Grand potential of free fermions on the four-dimensional hypercubic lattice at T = 1

The infinite four-dimensional hypercubic lattice has a site at each integer (r₁,r₂,r₃,r₄). Bonds join sites that differ by (1,0,0,0), (0,1,0,0), (0,0,1,0) or (0,0,0,1). Spinless fermions hop with the one-particle matrix h, whose elements are −1 on every bond, with site energies 1 measured from the chemical potential. With Boltzmann's constant 1, bound W = 1/2 − T ln 2 − Ω, where Ω is the grand potential per site.

Bounds are rounded outwards (lower ones down, upper ones up), and the gaps between them come from the printed numbers.

Over h's eigenvalues ε, Ω = ⟨ε⟩/2 − T⟨ln 2cosh(ε/2T)⟩. So W is the mean of g(x) = ln cosh((1/2)√x) over the spectrum of x = h². As a sum of T ln(1 + x/ν²) over Matsubara frequencies ν, g has derivatives of alternating sign. The largest absolute row sum of h is 9, so x ≤ 81.

Summing the squares in a row of hᵏ gives the diagonal of h²ᵏ.
h²: 9×1² = 9; h⁴: 9² + 32×2² + 8×1² = 217; h⁶: 25² + 8×24² + 56×6² + 56×3² + 8×1² = 7761; h⁸: 217² + 8×88² + 24×84² + 8×46² + 48×24² + 144×12² + 24×6² + 56×4² + 8×1² = 345465.

For k = 0, 1, …, the moments mₖ = ⟨xᵏ⟩ begin 1, 9, 217, 7761, 345465, 17605249, 980612161, 58079091513. The means of (81 − x)xᵏ begin 72, 512, 9816, 283176, 10377416, 445413008.

A Gauss, Radau or Lobatto rule replaces the spectrum by a few weighted nodes with the same moments up to order K, fixing none, one or both ends of x's range as nodes. The others are the roots of a polynomial that is orthogonal under the weight which vanishes at those ends. The rule integrates a Hermite interpolant of g, whose remainder has one sign, so rules with a node at 0 give lower bounds and the others upper bounds.
K = 1: Lobatto gives (8/9) g(0) + (1/9) g(81), so W ≥ 0.422.
   Gauss gives g(9), so W ≤ 0.856.
K = 2: Radau gives (136/217) g(0) + (81/217) g(217/9), so W ≥ 0.660.
   Radau gives (648/665) g(64/9) + (17/665) g(81) ≈ 0.6893 + 0.0973, so W ≤ 0.787.
K = 3: Lobatto gives 0.5592 g(0) + 0.4319 g(1227/64) + 0.008876 g(81) ≈ 0 + 0.6516 + 0.0338, so W ≥ 0.685.
   Gauss, from the roots of 17x² − 726x + 2845, gives 0.8636 g(4.365) + 0.13642 g(38.341) ≈ 0.4043 + 0.3281, so W ≤ 0.733.
K = 4: Radau, from the roots of 2845x² − 178131x + 1841598, gives 0.4647 g(0) + 0.4803 g(13.06) + 0.055000 g(49.548) ≈ 0 + 0.548 + 0.155, so W ≥ 0.703.
   Radau, from the roots of 6947x² − 240045x + 759879, gives 0.8082 g(3.525) + 0.18786 g(31.03) + 0.0039774 g(81) ≈ 0.314 + 0.394 + 0.015, so W ≤ 0.723.
K = 5: Lobatto, from the roots of 759879x² − 39587209x + 338688570, gives 0.4220 g(0) + 0.490204 g(10.7905) + 0.085768 g(41.306) + 0.002071 g(81) ≈ 0 + 0.48337 + 0.21630 + 0.00788, so W ≥ 0.7075.
   Gauss, from the roots of 106973x³ − 8820211x² + 159884670x − 355193696, gives 0.722178 g(2.57627) + 0.251952 g(22.4391) + 0.02587 g(57.44) ≈ 0.21119 + 0.42431 + 0.08011, so W ≤ 0.7157.

Gaps are relative to the last row's midpoint, W ≈ 0.712.
K | W ≥ | W ≤ | gap/W
6 | 0.7103 | 0.7139 | 0.51%
7 | 0.7111 | 0.7127 | 0.22%
8 | 0.71163 | 0.71234 | 0.10%
These rules and 8 exact moments took 0.09 s. The high-temperature series begins 9/8 − 217/192 + 2587/960 − 130509/14336 ≈ −6.414, with growing terms. At K = 8, knowing only x ≤ 162 gives W ≤ 0.71254, and having no ceiling W ≤ 0.71270, which multiply the gap by 1.3 and 1.5.

The derivatives of ½√x tanh(√x/2T) and of √x alternate too. At K = 8, the first gives the energy −0.5547 ≤ ⟨H − μN⟩ ≤ −0.5498 per site, hence for the entropy s = (⟨H − μN⟩ − Ω)/T, 0.3500 ≤ s ≤ 0.3557. The second gives −0.747 ≤ Ω ≤ −0.650 at T = 0.